Temple's inequality by Wick ordering in two dimensions

(a) A particle in two dimensions has H = −∇² + V with V = y⁴/4 + x² − xy/4 + 4y² (ħ²/2m = 1). E₀ is its lowest energy. Enclose E₀ from the mean and variance of H in a Gaussian.
(b) As in (a), with V = y⁴/4 + 4x² − xy/4 + 4y².

Bounds are rounded outwards (lower ones down, upper ones up), and energy variances are rounded up. Gaps and percentages come from the rounded numbers as printed.

(a) The ground state is unchanged by every reversal of coordinates that keeps V; let E₁ be the next such level. With V₀ = 49x²/64 + 4y²,
  V − V₀ = (1/4)(y² − 1)² + (15/64)(x − 8y/15)² + 13y²/30 − 1/4
V₀'s first such excited state is the one that grows as x² times its Gaussian, at 7/8 + 2 + 7/4 + 7/4 = 51/8, so E₁ ≥ 51/8 − 1/4 = 49/8 = ρ. If E₁ ≥ ρ, then (H − E₀)(H − ρ) ≥ 0, so a state of mean energy η < ρ and variance σ² gives Temple's bounds η − σ²/(ρ − η) ≤ E₀ ≤ η.

If a Gaussian φ² gives x the variance α, the Wick powers :x²: = x² − α, :x³: = x³ − 3αx and :x⁴: = x⁴ − 6αx² + 3α² are orthogonal, with ⟨(:xⁿ:)²⟩ = n!αⁿ. Mixed powers are their products. In them, the constant term of Hφ/φ is η and the rest gives σ².

Take φ = e^(−x²/2 − y²), with variances (1/2, 1/4). Then
  Hφ/φ = y⁴/4 − xy/4 + 3
    = (1/4):y⁴: − (1/4):xy: + (3/8):y²: + 195/64
  σ² = (1/4)²(3/32) + (1/4)²(1/8) + (3/8)²(1/8) ≤ 0.0313
with 56% of that from :y²:. So η = 195/64 and E₀ ≥ 195/64 − 0.0313/(49/8 − 195/64) > 3.0367.

Take φ = e^(−x²/2 − 21y²/20), with variances (1/2, 5/21). Then
  Hφ/φ = y⁴/4 − xy/4 − 41y²/100 + 31/10
    = (1/4):y⁴: − (1/4):xy: − (37/700):y²: + 746/245
  σ² = (1/4)²(5000/64827) + (1/4)²(5/42) + (37/700)²(50/441) ≤ 0.0126
with 59% of that from :xy:. So η = 746/245 and E₀ ≥ 746/245 − 0.0126/(49/8 − 746/245) > 3.0408.

So 3.0408 ≤ E₀ ≤ 3.0449, a gap of 0.13% of the zero-point energy. Numerically (uncertified) E₀ ≈ 3.04337. On the same scale the lower bounds 3.0367 and 3.0408 miss it by 0.22% and 0.084%, and the upper bounds 3.0469 and 3.0449 by 0.12% and 0.050%.

(b) With V₀ = 81x²/25 + 4y²,
  V − V₀ = (1/4)(y² − 1)² + (19/25)(x − 25y/152)² + 583y²/1216 − 1/4
V₀'s first such excited state is the one that grows as x² times its Gaussian, at 9/5 + 2 + 18/5 + 18/5 = 11, so E₁ ≥ 11 − 1/4 = 43/4 = ρ.

Take φ = e^(−x² − y²), with variances (1/4, 1/4). Then
  Hφ/φ = y⁴/4 − xy/4 + 4
    = (1/4):y⁴: − (1/4):xy: + (3/8):y²: + 259/64
  σ² = (1/4)²(3/32) + (1/4)²(1/16) + (3/8)²(1/8) ≤ 0.0274
with 64% of that from :y²:. So η = 259/64 and E₀ ≥ 259/64 − 0.0274/(43/4 − 259/64) > 4.04278.

Take φ = e^(−x² − 21y²/20), with variances (1/4, 5/21). Then
  Hφ/φ = y⁴/4 − xy/4 − 41y²/100 + 41/10
    = (1/4):y⁴: − (1/4):xy: − (37/700):y²: + 991/245
  σ² = (1/4)²(5000/64827) + (1/4)²(5/84) + (37/700)²(50/441) ≤ 0.00886
with 54% of that from :y⁴:. So η = 991/245 and E₀ ≥ 991/245 − 0.00886/(43/4 − 991/245) > 4.04357.

So 4.04357 ≤ E₀ ≤ 4.04490, a gap of 0.033% of the zero-point energy. Numerically (uncertified) E₀ ≈ 4.044124. On the same scale the lower bounds 4.04278 and 4.04357 miss it by 0.033% and 0.014%, and the upper bounds 4.04688 and 4.04490 by 0.068% and 0.019%.